The lowest energy per electron in the attractive Hubbard model on the diamond-decorated square lattice

Spin-½ electrons move on an infinite two-dimensional lattice with sites A, B, C, D and E in each cell. Each cell's bonds, with the far end's cell offset in brackets, are A–B, A–C, A–D, A–E, B–A(1,0), C–A(1,0), D–A(0,1), E–A(0,1). Coordination numbers are 8 for A, and 2 for B, C, D and E.

  H = −Σ_bonds t T_ij + Σ_sites U d_i,

with T_ij = Σ_σ (c†_iσ c_jσ + h.c.), n_i = n_i↑ + n_i↓ and d_i = n_i↑ n_i↓. Here t = 1 and U = −6. What is the least x = x_c for which H + xN ≥ 0 at every electron number N? Then −x_c is the infimum of the energy per electron.

Bounds are rounded outwards (lower ones down, upper ones up), and Lanczos's values of Δ up; a tiny safety margin can shift even round values. Percentages come from the printed bounds.

A lower bound on x_c. A pair of energy Δ shows that x_c ≥ −Δ/2. At wave vector k the one-electron levels solve ε⁵ − (8 + 4 cos k₁ + 4 cos k₂)ε³ = 0. Apply 4 c†_A↑ c†_A↓ + c†_B↑ c†_B↓ + c†_C↑ c†_C↓ + c†_D↑ c†_D↓ + c†_E↑ c†_E↓, summed over the cells R with phase exp(ik·R) at k = (0, 0), to the empty lattice. Lanczos's recursion from this state has the diagonal elements −6, 0, 0, 0, 0 and squared couplings 20, 20, 9.6, 416/15. Two vectors give Δ = −3 − √(9 + 20) ≤ −8.3851, and further ones −8.9681, −9.0530 and −9.1037.
A larger basis has every configuration, up to translation, that H reaches in a few steps from a pair within one site. With 125 of them, the lowest Δ is about −9.061 at k = (0, 0), −8.926 at (0, π/2), −8.771 at (0, π), −8.586 at (π, π/2) and −8.346 at (π, π). At k = (0, 0) the proved bounds are:
steps | configurations | x_c is at least
1 | 21 | 4.1925
2 | 77 | 4.4840
3 | 125 | 4.5305
4 | 261 | 4.5521
6 | 545 | 4.5596
7 | 657 | 4.5602
One electron at k = (0, 0) has energy at most −4.0000, so x_c ≥ 4, which is no better.

An upper bound. Spread the terms of one cell of H + xN over equivalent places in a cluster operator h. The whole is then a positive sum of symmetric copies of h, so if the empty state is lowest in each, it is an exact ground state. The table has the least x for which this was proved, with each type of term's total shared equally and with the shares optimized. The equivalent sites are B ~ C ~ D ~ E. Sites are named by position, so B10 is site B of cell (1,0).
row | sites | bonds | equal weights | optimized | excess over 4.5602 | seconds
(a) | A00 B00 | 1 | 5.773 | 5.773 | 27% | <0.1
(b) | A00 B00 C00 | 2 | 5.602 | 5.602 | 23% | <0.1
(c) | A00 B00 A10 | 2 | 5.269 | 5.269 | 16% | <0.1
(d) | A00 B00 C00 A10 | 4 | 5.192 | 5.192 | 14% | <0.1
(e) | A00 B00 C00 D00 A10 | 5 | 5.375 | 5.126 | 12% | 0.2
(f) | A00 B00 C00 D00 E00 A01 | 6 | 5.519 | 5.069 | 11% | 0.3
(g) | A00 B00 C00 D00 A01 A10 | 6 | 5.512 | 5.011 | 9.9% | 0.4
(h) | A00 B00 C00 D00 E00 A01 A10 | 8 | 5.389 | 4.963 | 8.8% | 0.9
(i) | A00 B00 C00 D00 E00 A01 B01 A10 | 9 | 5.370 | 4.950 | 8.5% | 5
(j) | A01 B01 C01 A10 D10 E10 A11 B11 | 9 | 5.621 | 4.922 | 7.9% | 5

Row (a), with sites numbered from 1 as listed, has bonds 12. At x = 5.78, take
  h = −8 T_12 − 6 d_1 − 24 d_2 + 5.78 n_1 + 23.12 n_2.
With 1, 2, … electrons the lowest levels are all positive: about 2.65, 0.02, 20.34, 27.80. So x_c ≤ 5.78. The table's 5.773 has a separate certificate, not shown, with less rounded coefficients.

Row (b) has bonds 12 13. At x = 5.61, take
  h = −8(T_12 + T_13)/2 − 6 d_1 − 24(d_2 + d_3)/2 + 5.61 n_1 + 22.44(n_2 + n_3)/2.
The levels are all positive: about 2.10, 0.02, 8.90, 11.30, 21.02, 26.10. So x_c ≤ 5.61. The table's 5.602 has a separate certificate.

Row (f) has bonds 12 13 14 15 46 56. At x = 5.07, take
  h = −1.927(T_12 + T_13)/2 − 4.031(T_14 + T_15)/2 − 2.042(T_46 + T_56)/2 − 6.361 d_1 + 0.361 d_6 − 4.151(d_2 + d_3)/2 − 19.849(d_4 + d_5)/2 + 4.72 n_1 + 0.35 n_6 + 4.055(n_2 + n_3)/2 + 16.225(n_4 + n_5)/2.
The levels are all positive: about 0.001, 0.002, 0.37, 0.87, 2.47, 2.91, 4.96, 5.82, 11.71, 12.69, 18.47, 20.70. So x_c ≤ 5.07. The table's 5.069 has a separate certificate.

Row (g) has bonds 12 13 14 26 36 45. At x = 5.02, take
  h = −2.943(T_12 + T_13)/2 − 1.938 T_14 − 1.872(T_26 + T_36)/2 − 1.247 T_45 − 5.223 d_1 + 0.183 d_5 − 0.96 d_6 − 14.158(d_2 + d_3)/2 − 9.842 d_4 + 3.84 n_1 + 0.231 n_5 + 0.949 n_6 + 11.899(n_2 + n_3)/2 + 8.181 n_4.
The levels are all positive: about 0.003, 0.009, 0.09, 0.24, 0.91, 1.17, 5.85, 6.48, 10.87, 12.35, 18.22, 20.20. So x_c ≤ 5.02. The table's 5.011 has a separate certificate.

Row (j) is best, and equal weights reach only 5.192. Result: 4.5602 ≤ x_c ≤ 4.922. So no larger complex can lie more than 0.3618 per electron below the best of the trial states. The upper bound comes from row (j), by a separate certificate that is not shown.